Local energies for Rydberg atoms with blockade on a graph of six sites and eight bonds

The bonds ⟨ij⟩ are 1–2, 1–3, 2–4, 2–5, 3–4, 3–5, 4–6, 5–6. Each atom is 0 or 1 (excited, at energy δ), and bonded atoms are never both excited. Each allowed flip has amplitude −g. Enclose the lowest eigenvalue E₀ for
  (a) g = 1; δ = 2
  (b) g = 2; δ = 1
  (c) g = 1; δ = 0

Bounds are rounded outwards (lower ones down, upper ones up). Percentages come from the rounded numbers as printed.

(a) No off-diagonal element is positive, so by Perron–Frobenius some ground state is nonnegative and has every symmetry. Up to the site permutations (1 6)(2 4 3 5) and (2 3), the amplitudes (with their weights) are ψ₁ on 000000 (1), ψ₂ on 100000 (2), ψ₃ on 010000 (4), ψ₄ on 100100 (4), ψ₅ on 100001 (1), ψ₆ on 011000 (2), ψ₇ on 100110 (2). The weight w counts the configurations that share an amplitude. H is symmetric for the squared norm Σ wψ², and ⟨H⟩ = Σ wψ(Hψ)/Σ wψ². On the amplitudes, H acts as
  (Hψ)₁ = −2ψ₂ − 4ψ₃
  (Hψ)₂ = −ψ₁ + 2ψ₂ − 2ψ₄ − ψ₅
  (Hψ)₃ = −ψ₁ + 2ψ₃ − ψ₄ − ψ₆
  (Hψ)₄ = −ψ₂ − ψ₃ + 4ψ₄ − ψ₇
  (Hψ)₅ = −2ψ₂ + 4ψ₅
  (Hψ)₆ = −2ψ₃ + 4ψ₆ − ψ₇
  (Hψ)₇ = −2ψ₄ − ψ₆ + 6ψ₇
The row sums are −6, −2, −1, 1, 2, 1, 3, so E₀ ≥ −6 (Gershgorin).

For any positive ψ, the lowest level is a weighted average of the entry-by-entry ratios Hψ/ψ, as the overlap of ψ with that nonnegative ground state shows. So the least ratio is a lower bound (Barta), while ⟨H⟩ is an upper bound. ψ = (6, 3, 2, 1, 1, 1, 1) gives Hψ = (−14, −3, −4, −2, −2, −1, 3), with ratios of about −2.33, −1, −2, −2, −2, −1, 3. The least gives E₀ ≥ −7/3 ≥ −2.3334, and ⟨H⟩ = (−84 − 18 − 32 − 8 − 2 − 2 + 6)/(36 + 18 + 16 + 4 + 1 + 2 + 2) = −140/79 ≤ −1.7721.

ψ = (16, 6, 5, 2, 2, 2, 1) gives Hψ = (−32, −10, −10, −4, −4, −3, 0), with ratios of about −2, −1.67, −2, −2, −2, −1.5, 0. The least gives E₀ ≥ −2, and ⟨H⟩ = (−512 − 120 − 200 − 32 − 8 − 12)/(256 + 72 + 100 + 16 + 4 + 8 + 2) = −442/229 ≤ −1.9301.

ψ = (83, 29, 26, 10, 10, 10, 4) gives Hψ = (−162, −55, −51, −19, −18, −16, −6), with ratios of about −1.95, −1.90, −1.96, −1.9, −1.8, −1.6, −1.5. The least gives E₀ ≥ −51/26 ≥ −1.9616, and ⟨H⟩ = (−13446 − 3190 − 5304 − 760 − 180 − 320 − 48)/(6889 + 1682 + 2704 + 400 + 100 + 200 + 32) ≤ −1.9362.

Hence −1.9616 ≤ E₀ ≤ −1.9362, a gap of 1.3% of the trial energy's depth below the best unsymmetrized configuration (at 0). Numerically (uncertified) E₀ ≈ −1.9368, so the lower bound has 98% of the slack.

(b) Now
  (Hψ)₁ = −4ψ₂ − 8ψ₃
  (Hψ)₂ = −2ψ₁ + ψ₂ − 4ψ₄ − 2ψ₅
  (Hψ)₃ = −2ψ₁ + ψ₃ − 2ψ₄ − 2ψ₆
  (Hψ)₄ = −2ψ₂ − 2ψ₃ + 2ψ₄ − 2ψ₇
  (Hψ)₅ = −4ψ₂ + 2ψ₅
  (Hψ)₆ = −4ψ₃ + 2ψ₆ − 2ψ₇
  (Hψ)₇ = −4ψ₄ − 2ψ₆ + 3ψ₇
The row sums are −12, −7, −5, −4, −2, −4, −3, so E₀ ≥ −12.

ψ = (6, 4, 3, 3, 2, 2, 2) gives Hψ = (−40, −24, −19, −12, −12, −12, −10), with ratios of about −6.67, −6, −6.33, −4, −6, −6, −5. The least gives E₀ ≥ −20/3 ≥ −6.6667, and ⟨H⟩ = (−240 − 192 − 228 − 144 − 24 − 48 − 40)/(36 + 32 + 36 + 36 + 4 + 8 + 8) = −5.725.

ψ = (19, 11, 9, 6, 6, 6, 4) gives Hψ = (−116, −63, −53, −36, −32, −32, −24), with ratios of about −6.11, −5.73, −5.89, −6, −5.33, −5.33, −6. The least gives E₀ ≥ −116/19 ≥ −6.1053, and ⟨H⟩ = (−2204 − 1386 − 1908 − 864 − 192 − 384 − 192)/(361 + 242 + 324 + 144 + 36 + 72 + 32) = −7130/1211 ≤ −5.8876.

ψ = (71, 39, 33, 22, 20, 21, 15) gives Hψ = (−420, −231, −195, −130, −116, −120, −85), with ratios of about −5.92, −5.92, −5.91, −5.91, −5.8, −5.71, −5.67. The least gives E₀ ≥ −77/13 ≥ −5.9231, and ⟨H⟩ = (−29820 − 18018 − 25740 − 11440 − 2320 − 5040 − 2550)/(5041 + 3042 + 4356 + 1936 + 400 + 882 + 450) ≤ −5.8935.

Hence −5.9231 ≤ E₀ ≤ −5.8935, a gap of 0.50% of the trial energy's depth below the best unsymmetrized configuration (at 0). Numerically E₀ ≈ −5.8942, so the lower bound has 98% of the slack.

(c) Now
  (Hψ)₁ = −2ψ₂ − 4ψ₃
  (Hψ)₂ = −ψ₁ − 2ψ₄ − ψ₅
  (Hψ)₃ = −ψ₁ − ψ₄ − ψ₆
  (Hψ)₄ = −ψ₂ − ψ₃ − ψ₇
  (Hψ)₅ = −2ψ₂
  (Hψ)₆ = −2ψ₃ − ψ₇
  (Hψ)₇ = −2ψ₄ − ψ₆
The row sums are −6, −4, −3, −3, −2, −3, −3, so E₀ ≥ −6.

ψ = (2, 2, 1, 1, 1, 1, 1) gives Hψ = (−8, −5, −4, −4, −4, −3, −3), with ratios −4, −2.5, −4, −4, −4, −3, −3. The least gives E₀ ≥ −4, and ⟨H⟩ = (−16 − 20 − 16 − 16 − 4 − 6 − 6)/(4 + 8 + 4 + 4 + 1 + 2 + 2) = −3.36.

ψ = (20, 13, 11, 9, 8, 9, 8) gives Hψ = (−70, −46, −38, −32, −26, −30, −27), with ratios of about −3.5, −3.54, −3.45, −3.56, −3.25, −3.33, −3.375. The least gives E₀ ≥ −32/9 ≥ −3.5556, and ⟨H⟩ = (−1400 − 1196 − 1672 − 1152 − 208 − 540 − 432)/(400 + 338 + 484 + 324 + 64 + 162 + 128) = −66/19 ≤ −3.4736.

ψ = (84, 55, 45, 38, 32, 35, 32) gives Hψ = (−290, −192, −157, −132, −110, −122, −111), with ratios of about −3.45, −3.49, −3.49, −3.47, −3.44, −3.49, −3.47. The least gives E₀ ≥ −192/55 ≥ −3.4910, and ⟨H⟩ = (−24360 − 21120 − 28260 − 20064 − 3520 − 8540 − 7104)/(7056 + 6050 + 8100 + 5776 + 1024 + 2450 + 2048) ≤ −3.4755.

Hence −3.4910 ≤ E₀ ≤ −3.4755, a gap of 0.45% of the trial energy's depth below the best unsymmetrized configuration (at 0). Numerically E₀ ≈ −3.4756, so the lower bound has over 99% of the slack.